Uncertainty principles compared for a linear-plus-quadratic potential in two dimensions

(a) A particle in two dimensions has H = −∇² + V with V = 2r² + r/2 (ħ²/2m = 1). E₀ is its lowest energy. Find which inequalities for the kinetic energy T bound E₀, and how well.
(b) E₀ is its lowest energy with angular momentum ℓ = 1. The rest is as in (a).
(c) E₀ is its lowest energy with angular momentum ℓ = 3. The rest is as in (a).

Bounds are rounded outwards (lower ones down, upper ones up). Gaps and percentages come from the rounded numbers as printed.

(a) The ground state has no node, so work among radial states. Here ∇²ψ = ψ″ + ψ′/r, with weight r.

The radial field r^q has divergence (q + 1)r^(q − 1), so Cauchy–Schwarz gives 4T⟨r^(2q)⟩ ≥ (q + 1)²⟨r^(q − 1)⟩². The power means ⟨r^k⟩^(1/k) grow with k.

Hardy, q = −1. T ≥ 0, so H ≥ U = 2r² + r/2, and
  U = 2r² + r/2 ≥ 0
gives E₀ ≥ 0.

Coulomb, q = 0. With s = 1/⟨1/r⟩, T ≥ 1/(4s²), while ⟨r²⟩ ≥ s² and ⟨r⟩ ≥ s. So ⟨H⟩ ≥ F = 2s² + s/2 + 1/(4s²), and
  s²(F − 5/3) = 2s⁴ + s³/2 − 5s²/3 + 1/4 = s(s − 3/5)²(2s + 29/10) + (82/75)(s − 783/1640)² + 637/820000 ≥ 0
gives E₀ ≥ 5/3 > 1.666.

Intermediate, q = 1/2. With s = ⟨r⟩, ⟨1/√r⟩² ≥ 1/s and T ≥ 9/(16s²), while ⟨r²⟩ ≥ s² and ⟨r⟩ = s. So ⟨H⟩ ≥ F = 2s² + s/2 + 9/(16s²), and
  s²(F − 99/40) = 2s⁴ + s³/2 − 99s²/40 + 9/16 = (s − 7/10)²(2s² + 33s/10 + 6561/5800) + (49/1450)(s − 69/140)² ≥ 0
gives E₀ ≥ 99/40 = 2.475.

Heisenberg, q = 1. With s = √⟨r²⟩, T ≥ 1/s². But ⟨r⟩ ≤ s points the wrong way for r/2, so the minimum of 2s² + s/2 + 1/s², about 3.241, is not shown to be a bound. Numerically it lies above E₀.

Upper bound. The mean energy of any trial state is at least E₀. The state ψ = e^(−a²r²/2) has ⟨rⁿ⁺²⟩/⟨rⁿ⟩ = (n + 2)/(2a²) and ⟨r⟩ = √π/(2a), and kinetic energy a². So ⟨H⟩ = a² + 2/a² + √π/(4a), which has a minimum near a = 1.23, and a = 5/4 gives E₀ ≤ 25/16 + 32/25 + √π/5 = 1137/400 + √π/5 < 3.197.

So 2.475 ≤ E₀ ≤ 3.197, a gap of 23% of the zero-point energy. Numerically (uncertified) E₀ ≈ 3.1949. On the same scale the lower bounds 0.000, 1.666 and 2.475 miss it by 100%, 48% and 23%, and the upper by 0.066%.

(b) Writing ψ = re^(iθ)f(r) makes f a radial function in 4 dimensions, with ∇²f = f″ + 3f′/r and weight r³.

The radial field r^q has divergence (q + 3)r^(q − 1), so Cauchy–Schwarz gives 4T⟨r^(2q)⟩ ≥ (q + 3)²⟨r^(q − 1)⟩².

Hardy, q = −1. T ≥ ⟨1/r²⟩, so H ≥ U = 2r² + r/2 + 1/r², and
  r²(U − 16/5) = 2r⁴ + r³/2 − 16r²/5 + 1 = (r − 5/6)²(2r² + 23r/6 + 4/5) + (r − 2/3)² + r/216 ≥ 0
gives E₀ ≥ 16/5 = 3.2.

Coulomb, q = 0. With s = 1/⟨1/r⟩, T ≥ 9/(4s²), while ⟨r²⟩ ≥ s² and ⟨r⟩ ≥ s. So ⟨H⟩ ≥ F = 2s² + s/2 + 9/(4s²), and
  s²(F − 19/4) = 2s⁴ + s³/2 − 19s²/4 + 9/4 = (s − 1)²(2s² + 9s/2 + 9/4) ≥ 0
gives E₀ ≥ 19/4 = 4.75.

Intermediate, q = 1/2. With s = ⟨r⟩, ⟨1/√r⟩² ≥ 1/s and T ≥ 49/(16s²), while ⟨r²⟩ ≥ s² and ⟨r⟩ = s. So ⟨H⟩ ≥ F = 2s² + s/2 + 49/(16s²), and
  s²(F − 87/16) = 2s⁴ + s³/2 − 87s²/16 + 49/16 = s(s − 9/8)²(2s + 5) + (105/32)(s − 27/28)² + 41/3584 ≥ 0
gives E₀ ≥ 87/16 > 5.437.

Heisenberg, q = 1. With s = √⟨r²⟩, T ≥ 4/s². But ⟨r⟩ ≤ s points the wrong way for r/2, so the minimum of 2s² + s/2 + 4/s², about 6.244, is not shown to be a bound. Numerically it lies above E₀.

Upper bound. The state f = e^(−a²r²/2) has ⟨rⁿ⁺²⟩/⟨rⁿ⟩ = (n + 4)/(2a²) and ⟨r⟩ = 3√π/(4a), and kinetic energy 2a². So ⟨H⟩ = 2a² + 4/a² + 3√π/(8a), which has a minimum near a = 1.22, and a = 5/4 gives E₀ ≤ 25/8 + 64/25 + 3√π/10 < 6.217.

So 5.437 ≤ E₀ ≤ 6.217, a gap of 13% of the height above the bottom of the well. Numerically (uncertified) E₀ ≈ 6.2089. On the same scale the lower bounds 3.200, 4.750 and 5.437 miss it by 48%, 23% and 12%, and the upper by 0.13%.

(c) Writing ψ = r³e^(3iθ)f(r) makes f a radial function in 8 dimensions, with ∇²f = f″ + 7f′/r and weight r⁷.

The radial field r^q has divergence (q + 7)r^(q − 1), so Cauchy–Schwarz gives 4T⟨r^(2q)⟩ ≥ (q + 7)²⟨r^(q − 1)⟩².

Hardy, q = −1. T ≥ 9⟨1/r²⟩, so H ≥ U = 2r² + r/2 + 9/r², and
  r²(U − 55/6) = 2r⁴ + r³/2 − 55r²/6 + 9 = (r − 7/5)²(2r² + 61r/10 + 1839/800) + (4067/2400)(r − 57/35)² ≥ 0
gives E₀ ≥ 55/6 > 9.1666.

Coulomb, q = 0. With s = 1/⟨1/r⟩, T ≥ 49/(4s²), while ⟨r²⟩ ≥ s² and ⟨r⟩ ≥ s. So ⟨H⟩ ≥ F = 2s² + s/2 + 49/(4s²), and
  s²(F − 85/8) = 2s⁴ + s³/2 − 85s²/8 + 49/4 = (s − 3/2)²(2s² + 13s/2 + 3/8) + 4(s − 27/16)² + 1/64 ≥ 0
gives E₀ ≥ 85/8 = 10.625.

Intermediate, q = 1/2. With s = ⟨r⟩, ⟨1/√r⟩² ≥ 1/s and T ≥ 225/(16s²), while ⟨r²⟩ ≥ s² and ⟨r⟩ = s. So ⟨H⟩ ≥ F = 2s² + s/2 + 225/(16s²), and
  s²(F − 91/8) = 2s⁴ + s³/2 − 91s²/8 + 225/16 = s(s − 13/8)²(2s + 7) + (195/32)(s − 91/60)² + 347/7680 ≥ 0
gives E₀ ≥ 91/8 = 11.375.

Heisenberg, q = 1. With s = √⟨r²⟩, T ≥ 16/s². But ⟨r⟩ ≤ s points the wrong way for r/2, so the minimum of 2s² + s/2 + 16/s², about 12.15, is not shown to be a bound.

Upper bound. The state f = e^(−a²r²/2) has ⟨rⁿ⁺²⟩/⟨rⁿ⟩ = (n + 8)/(2a²) and ⟨r⟩ = 35√π/(32a), and kinetic energy 4a². So ⟨H⟩ = 4a² + 8/a² + 35√π/(64a), which has a minimum near a = 1.21, and a = 6/5 gives E₀ ≤ 144/25 + 50/9 + 175√π/384 < 12.1234.

So 11.3750 ≤ E₀ ≤ 12.1234, a gap of 6.2% of the height above the bottom of the well. Numerically (uncertified) E₀ ≈ 12.12149. On the same scale the lower bounds 9.1666, 10.6250 and 11.3750 miss it by 24%, 12% and 6.2%, and the upper by 0.016%.